Freezing one spin at a time: a lower bound for a 12-site piece of the triangular lattice in the Hubbard model

The sites, with one orbital each, lie on a triangular grid:

 1   2
   3       4   5
 6   7   8   9
  10  11
12

The 18 nearest-neighbour bonds are 1–2–3, 4–5, 6–7–8–9, 10–11, 1–3, 3–6, 3–7, 4–8, 4–9, 5–9, 6–10, 7–10, 7–11, 8–11 and 10–12. The Hamiltonian is H = −t Σ hᵢⱼ + U Σ nᵢ↑nᵢ↓, where hᵢⱼ = Σσ (c†ᵢσ cⱼσ + h.c.) hops along a bond. Here t = 1 and U = 6, so energies are in units of t.

We bound E₀, the lowest energy of this finite lattice model with 10 electrons, from below using only 12×12 matrices.

Bounds are rounded outwards (lower ones down, upper ones up), unless marked “about”. Gaps and percentages come from the printed numbers.

The one-electron levels are −3.4761, −2.5116, −1.8712, −0.6876, −0.3959, 0.4565, 1 (three times), 1.5792, 1.6846 and 2.2220, so 10 free electrons close a shell below a gap of 0.8524. Minimizing the one-body part and the interaction separately gives about −17.88. From above, the best determinant found, which breaks spin symmetry with |n↑ − n↓| up to 0.94, gives −8.262 and a Lanczos vector of spin 0 over 627,264 determinants gives E₀ ≤ −10.410, a correlation energy of 2.148.

Every multiplet has a state with five electrons of each spin. Write H = H↑ + H↓, where H↑ has the up spins' one-body terms and half of the interaction. The down electrons don't move in H↑ (a Falicov–Kimball model), so its minimum is found by freezing them on five sites, raising those by 3, and filling the lowest five levels. H↓ has the same minimum. There are 792 patterns, in 428 symmetry classes, and all were bounded in interval arithmetic in 0.01 s. These are the lowest eight and the highest two. A bond is cut if just one of its ends holds a frozen electron.

frozen on | equivalent patterns | bonds cut | moving electrons there | energy ≥
{1, 4, 7, 9, 12} | 2 | 12 | 0.54 | −5.6744
{1, 4, 6, 9, 11} | 2 | 12 | 0.56 | −5.6619
{1, 4, 5, 7, 8} | 4 | 10 | 0.58 | −5.6600
{1, 4, 7, 9, 11} | 2 | 12 | 0.60 | −5.6434
{1, 4, 6, 11, 12} | 4 | 12 | 0.47 | −5.6333
{1, 4, 5, 7, 12} | 4 | 11 | 0.51 | −5.6213
{1, 4, 9, 11, 12} | 2 | 10 | 0.54 | −5.6173
{1, 2, 4, 6, 11} | 2 | 11 | 0.50 | −5.6118
{1, 2, 3, 8, 11} | 1 | 7 | 0.65 | −4.2457
{7, 8, 10, 11, 12} | 1 | 5 | not unique | −4.0872

With {1, 4, 7, 9, 12} frozen, the filled levels are −2.767, −1.651, −1.094, −0.399 and 0.238, and the next is 1.071. Before rounding, the filled levels add up to the table's first energy, so E₀ ≥ 2×(−5.6744) = −11.3488. That closes 87% of the distance from −17.88 to the upper bound and leaves 44% of the correlation energy.

Nothing yet makes the frozen and the moving electrons share one density, as the two spins do at Sᶻ = 0 in any multiplet. Adding Σ wᵢ(nᵢ↑ − nᵢ↓) to H↑ and subtracting it from H↓ leaves H unchanged, and keeps the halves mirror images. A moving electron now pays wᵢ and a frozen one −wᵢ. The table gives mean densities per spin and site for the pattern above, each rounded on its own, and tuned values of w, with w₁ = 0.

equivalent sites | frozen | moving | trial state | w
1, 2 | 1/2 | 0.39 | 0.45 | 0
3 | 0 | 0.52 | 0.41 | 0.13
4, 9 | 1 | 0.13 | 0.34 | 0
5 | 0 | 0.80 | 0.39 | 0
6 | 0 | 0.63 | 0.43 | 0.1
7 | 1 | 0.14 | 0.38 | 0.1
8 | 0 | 0.68 | 0.42 | 0.07
10 | 0 | 0.64 | 0.47 | 0.14
11 | 0 | 0.51 | 0.43 | 0.05
12 | 1 | 0.05 | 0.49 | 0.08

lowest patterns now | bonds cut | filled levels' sum ≥ | Σw over the pattern | energy ≥
{1, 3, 5, 8, 10} | 14 | −5.2241 | 0.34 | −5.5641
{3, 5, 7, 8, 10} | 13 | −5.1191 | 0.44 | −5.5591
{1, 3, 4, 10, 11} | 12 | −5.2382 | 0.32 | −5.5582
{1, 5, 7, 8, 10} | 13 | −5.2479 | 0.31 | −5.5579
{1, 3, 4, 6, 11} | 11 | −5.2763 | 0.28 | −5.5563
{3, 4, 5, 7, 10} | 12 | −5.1832 | 0.37 | −5.5532

So E₀ ≥ 2×(−5.5641) = −11.1282, and the gap shrinks by 23%, to 33% of the correlation energy. For other U and electron numbers N the same steps give:

U | N | a lowest pattern at w = 0 | bonds cut | E₀ ≥ | with tuned w | E₀ ≤ (determinant)
−4 | 10 | {1, 4, 6, 11, 12} | 12 | −30.119 | −29.845 | −27.544
0.5 | 10 | {1, 4, 5, 7, 9} | 9 | −17.032 | −16.884 | −16.811
2 | 10 | {1, 4, 7, 9, 11} | 12 | −14.821 | −14.494 | −13.613
4 | 10 | {1, 4, 7, 9, 11} | 12 | −12.729 | −12.457 | −10.211
8 | 10 | {1, 4, 6, 11, 12} | 12 | −10.486 | −10.206 | −7.043
16 | 10 | {1, 4, 6, 11, 12} | 12 | −8.893 | −8.399 | −5.102
6 | 4 | {1, 12} | 3 | −11.786 | −10.910 | −9.921
6 | 6 | {5, 6, 12} | 6 | −14.332 | −13.177 | −11.124
6 | 8 | {1, 5, 10, 12} | 7 | −13.545 | −13.177 | −10.461
6 | 12 | {1, 3, 4, 7, 9, 10} | 13 | −7.823 | −6.974 | −4.479
6 | 14 | {3, 4, 6, 7, 8, 9, 10} | 8 | 0.388 | 1.553 | 4.647
6 | 16 | {3, 4, 6, 7, 8, 9, 10, 11} | 5 | 11.936 | 13.084 | 15.186